Half molecule, half atom: a lower bound for masses 1, 1/2 and 1/4 and charges −1, −1 and 2

In the 3D continuum (ħ = 1), three particles with masses 1, 1/2 and 1/4 and charges −1, −1 and 2 have
H = p₁²/2 + p₂² + 2p₃² + 1/r₁₂ − 2/r₁₃ − 2/r₂₃.
E is the bottom of the spectrum at zero total momentum.

Final and intermediate bounds are rounded outwards (lower ones down, upper ones up), with their coefficients and those of P rounded in the safe direction. Gaps come from the printed bounds.

1. The split. H is the sum of a molecule with 1 and 2 fixed and an atom with 3 fixed, so E is at least the sum of their lowest energies:
H′ = 2p₃² + 1.4(0.7/r₁₂ − 1/r₁₃ − 1/r₂₃),
H″ = p₁²/2 + p₂² + 1/(50r₁₂) − 0.6/r₁₃ − 0.6/r₂₃.
By scaling, H′ is at least (1/4)·1.4² times the least value of ε + 0.7/R, where ε is the lowest level of h = −∇²/2 − 1/r₁ − 1/r₂ with centres R apart.

2. The molecule at a few distances. Put ξ = (r₁ + r₂)/R, η = (r₂ − r₁)/R, x = η² and ψ = (ξ + c)^σ·e^(−pξ)P(x), with σ = 2R/(2p) − 1. Then hψ/ψ + 2p²/R² = (GP/P − f)/(2r₁r₂), where y = 1/(ξ + c),
f = σ[2pc + σ + 1 − 2(p(c² − 1) + cσ)y + (σ − 1)(c² − 1)y²] and GP = (1 − x)(p²P − 2P′ − 4xP″) + 4xP′.
By Barta's inequality, P > 0 and GP ≥ P·max f prove that h is at least −2p²/R². P comes from the power series, and a polynomial is nonnegative on [0, 1] if its coefficients' running sums are.
R = 0.8, p = 0.708: σ = 1.6/1.416 − 1 ≈ 0.12994, and c = 0.93 gives f ≤ 0.3180 − 0.0065y + 0.0153y² ≤ 0.3188 for 0 < y ≤ 1/1.93. P = 1 + 0.09x has GP − 0.3188P = 0.002464 + 0.05515776x − 0.04511376x² ≥ 0. So R²ε ≥ −1.002528.
R = 1.4, p = 1.14: σ = 2.8/2.28 − 1 ≈ 0.22807, and c = 0.9 gives f ≤ 0.749 + 0.006y + 0.034y² ≤ 0.762 for 0 < y ≤ 1/1.9. P = 1 + 0.26x has GP − 0.762P = 0.0176 + 0.400176x − 0.337896x² ≥ 0. So R²ε ≥ −2.5992.
R = 2.2, p = 1.61: σ = 4.4/3.22 − 1 ≈ 0.36646, and c = 0.9 gives f ≤ 1.563 − 0.017y + 0.045y² ≤ 1.567 for 0 < y ≤ 1/1.9. P = 1 + 0.51x + 0.08x² has GP − 1.567P = 0.0051 + 0.030701x + 0.360037x² − 0.207368x³ ≥ 0. So R²ε ≥ −5.1842.
R = 3.9, p = 2.48: σ = 7.8/4.96 − 1 ≈ 0.57258, and c = 0.896 gives f ≤ 3.446 − 0.027y + 0.049y² ≤ 3.446 for 0 < y ≤ 1/1.896. P = 1 + 1.352x + 0.468x² + 0.077x³ has GP − 3.446P = 0.0004 + 0.0019488x + 0.0003184x² + 0.5638516x³ − 0.4735808x⁴ ≥ 0. So R²ε ≥ −12.3008.

3. Between them. R²ε is concave, since in units of R the operator R²h is linear in R. So it lies above its chords, and for U = ε + 0.7/R:
R ≤ 0.59: the united atom gives R²ε ≥ −2R², and U ≥ −0.814.
0.59 to 0.8: R²ε ≥ 0.164 − 1.459R, so U ≥ 0.164/R² − 0.759/R ≥ −0.816, with the minimum at R = 0.59.
0.8 to 1.4: R²ε ≥ 1.127 − 2.662R, so U ≥ 1.127/R² − 1.962/R ≥ −0.854, with the minimum at R ≈ 1.15.
1.4 to 2.2: R²ε ≥ 1.925 − 3.232R, so U ≥ 1.925/R² − 2.532/R ≥ −0.833, with the minimum at R ≈ 1.52.
2.2 to 3.9: R²ε ≥ 4.027 − 4.187R, so U ≥ 4.027/R² − 3.487/R ≥ −0.755, with the minimum at R ≈ 2.31.
R ≥ 3.9: ε rises with R (Lieb and Simon), so U ≥ −12.3008/3.9² ≥ −0.809.
So H′ ≥ −(1/4)·1.4²·0.854 ≥ −0.4185.

4. The atom. Without 1/(50r₁₂) the ground state is exp(−0.6r₁₃ − 0.3r₂₃), at −0.18 − 0.09 = −0.27, and the next level is 0.0675 higher. The bare ground state has ⟨r₁₂⟩ = 3/1.2 + 3/0.6 − (3·0.6² + 7·0.6·0.3 + 3·0.3²)/(2·0.9³) = 925/162, so by Cauchy–Schwarz 1/(50r₁₂) is at least 0.02/(925/162) times its projector. That lifts this one state and leaves the next level where it is.
H″ ≥ −0.27 + min(0.02/(925/162), 0.0675) ≥ −0.2665. Together, E ≥ −0.4185 − 0.2665 = −0.685.

5. Bazley's bound on the whole of H. With p₃² dropped, the bare state exp(−2r₁₃ − r₂₃) has ⟨r₁₂⟩ = 185/108, and the same projection gives E ≥ −3 + min(1/(185/108), 3/4) = −447/185 ≥ −2.4163.

6. A trial state. Any state's mean energy bounds E from above. Put r₁₂ = x + y, r₁₃ = x + z, r₂₃ = y + z, with volume r₁₂r₁₃r₂₃ dx dy dz. For the weight exp(−αx − βy − γz), let Π = αβγ. In units of 1/Π³, the overlap (the integral of 1) is 2(α + β + γ)(αβ + αγ + βγ) − 4Π, and the integral of 1/r₁₂ is 2α²β² + (α + β + γ)Π. By parts, ψ = e^(−F) has ⟨p²⟩ = ⟨∇²F⟩/2. Take ψ = exp(−r₁₂/2 − 2r₁₃ − 3r₂₃/2).
ψ² has (α, β, γ) = (5, 4, 7), Π = 140 and overlap 2·16·83 − 4·140 = 2096. 1/r₁₂ gives 2·20² + 2240 = 3040, 1/r₁₃ gives 2·35² + 2240 = 4690 and 1/r₂₃ gives 2·28² + 2240 = 3808.
Then p₁² gives (1/2)·3040 + 2·4690 = 10900, p₂² gives (1/2)·3040 + (3/2)·3808 = 7232 and p₃² gives 2·4690 + (3/2)·3808 = 15092. The kinetic energy is (1/2)·10900 + 7232 + 2·15092 = 42866 and the net attraction is −3040 + 2·4690 + 2·3808 = 13956.
Multiplying the exponents by λ gives ⟨H⟩ ≤ 20.452λ² − 6.6583λ. At λ ≈ 0.1628, E ≤ −6.6583²/(4·20.452) ≤ −0.5419.

Result: −0.685 ≤ E ≤ −0.5419. Relative to the trial state's total binding, 0.5419, the gaps are 26.4% (molecule plus atom) and 346% (Bazley). A large basis gives −0.5654 (uncertified), 0.1196 above the lower bound and 0.0235 below the upper.

Second case. Three particles with masses 1, 1/2 and 1/4 and charges −1, −1 and 4 have
H = p₁²/2 + p₂² + 2p₃² + 1/r₁₂ − 4/r₁₃ − 4/r₂₃.

1. The split.
H′ = 2p₃² + 2.8(0.35/r₁₂ − 1/r₁₃ − 1/r₂₃),
H″ = p₁²/2 + p₂² + 1/(50r₁₂) − 1.2/r₁₃ − 1.2/r₂₃.
By scaling, H′ is at least (1/4)·2.8² times the least value of ε + 0.35/R, where ε is the lowest level of h = −∇²/2 − 1/r₁ − 1/r₂ with centres R apart.

2. The molecule at a few distances.
R = 0.53, p = 0.492: σ = 1.06/0.984 − 1 ≈ 0.077236, and c = 0.95 gives f ≤ 0.1555 − 0.0039y + 0.0070y² ≤ 0.1555 for 0 < y ≤ 1/1.95. P = 1 + 0.043x has GP − 0.1555P = 0.000564 + 0.019658252x − 0.010408752x² ≥ 0. So R²ε ≥ −0.484128.
R = 0.66, p = 0.598: σ = 1.32/1.196 − 1 ≈ 0.10368, and c = 0.94 gives f ≤ 0.2310 − 0.0057y + 0.0109y² ≤ 0.231 for 0 < y ≤ 1/1.94. P = 1 + 0.063x has GP − 0.231P = 0.000604 + 0.028372052x − 0.022529052x² ≥ 0. So R²ε ≥ −0.715208.
R = 0.89, p = 0.775: σ = 1.78/1.55 − 1 ≈ 0.14839, and c = 0.93 gives f ≤ 0.3844 − 0.0098y + 0.0171y² ≤ 0.3844 for 0 < y ≤ 1/1.93. P = 1 + 0.108x has GP − 0.3844P = 0.000225 + 0.0707273x − 0.0648675x² ≥ 0. So R²ε ≥ −1.20125.
R = 1.3, p = 1.07: σ = 2.6/2.14 − 1 ≈ 0.21495, and c = 0.9 gives f ≤ 0.676 + 0.005y + 0.033y² ≤ 0.688 for 0 < y ≤ 1/1.9. P = 1 + 0.22x has GP − 0.688P = 0.0169 + 0.275618x − 0.251878x² ≥ 0. So R²ε ≥ −2.2898.
R = 2, p = 1.49: σ = 4/2.98 − 1 ≈ 0.34228, and c = 0.9 gives f ≤ 1.378 − 0.017y + 0.043y² ≤ 1.381 for 0 < y ≤ 1/1.9. P = 1 + 0.41x + 0.05x² has GP − 1.381P = 0.0191 − 0.016069x + 0.131714x² − 0.111005x³ ≥ 0. So R²ε ≥ −4.4402.

3. Between them. R²ε is concave, since in units of R the operator R²h is linear in R. So it lies above its chords, and for U = ε + 0.35/R:
R ≤ 0.42: the united atom gives R²ε ≥ −2R², and U ≥ −1.167.
0.42 to 0.53: R²ε ≥ 0.148 − 1.194R, so U ≥ 0.148/R² − 0.844/R ≥ −1.171, with the minimum at R = 0.42.
0.53 to 0.66: R²ε ≥ 0.458 − 1.778R, so U ≥ 0.458/R² − 1.428/R ≥ −1.114, with the minimum at R ≈ 0.641.
0.66 to 0.89: R²ε ≥ 0.680 − 2.114R, so U ≥ 0.680/R² − 1.764/R ≥ −1.145, with the minimum at R ≈ 0.771.
0.89 to 1.3: R²ε ≥ 1.161 − 2.655R, so U ≥ 1.161/R² − 2.305/R ≥ −1.145, with the minimum at R ≈ 1.01.
1.3 to 2: R²ε ≥ 1.703 − 3.072R, so U ≥ 1.703/R² − 2.722/R ≥ −1.087, with the minimum at R = 1.3.
R ≥ 2: ε rises with R (Lieb and Simon), so U ≥ −4.4402/2² ≥ −1.111.
So H′ ≥ −(1/4)·2.8²·1.171 ≥ −2.296.

4. The atom. Without 1/(50r₁₂) the ground state is exp(−1.2r₁₃ − 0.6r₂₃), at −0.72 − 0.36 = −1.08, and the next level is 0.27 higher. The bare ground state has ⟨r₁₂⟩ = 3/2.4 + 3/1.2 − (3·1.2² + 7·1.2·0.6 + 3·0.6²)/(2·1.8³) = 925/324, so by Cauchy–Schwarz 1/(50r₁₂) is at least 0.02/(925/324) times its projector.
H″ ≥ −1.08 + min(0.02/(925/324), 0.27) ≥ −1.073. Together, E ≥ −2.296 − 1.073 = −3.369.

5. Bazley's bound on the whole of H. With p₃² dropped, the bare state exp(−4r₁₃ − 2r₂₃) has ⟨r₁₂⟩ = 185/216, and the same projection gives E ≥ −12 + min(1/(185/216), 3) = −2004/185 ≥ −10.833.

6. A trial state. Take ψ = exp(−r₁₂/2 − 3r₁₃/2 − r₂₃).
ψ² has (α, β, γ) = (4, 3, 5), Π = 60 and overlap 2·12·47 − 4·60 = 888. 1/r₁₂ gives 2·12² + 720 = 1008, 1/r₁₃ gives 2·20² + 720 = 1520 and 1/r₂₃ gives 2·15² + 720 = 1170.
Then p₁² gives (1/2)·1008 + (3/2)·1520 = 2784, p₂² gives (1/2)·1008 + 1170 = 1674 and p₃² gives (3/2)·1520 + 1170 = 3450. The kinetic energy is (1/2)·2784 + 1674 + 2·3450 = 9966 and the net attraction is −1008 + 4·1520 + 4·1170 = 9752.
Multiplying the exponents by λ gives ⟨H⟩ ≤ 11.223λ² − 10.981λ. At λ ≈ 0.4892, E ≤ −10.981²/(4·11.223) ≤ −2.686.

Result: −3.369 ≤ E ≤ −2.686. Relative to the trial state's total binding, 2.686, the gaps are 25.4% (molecule plus atom) and 303% (Bazley). A large basis gives −2.758 (uncertified).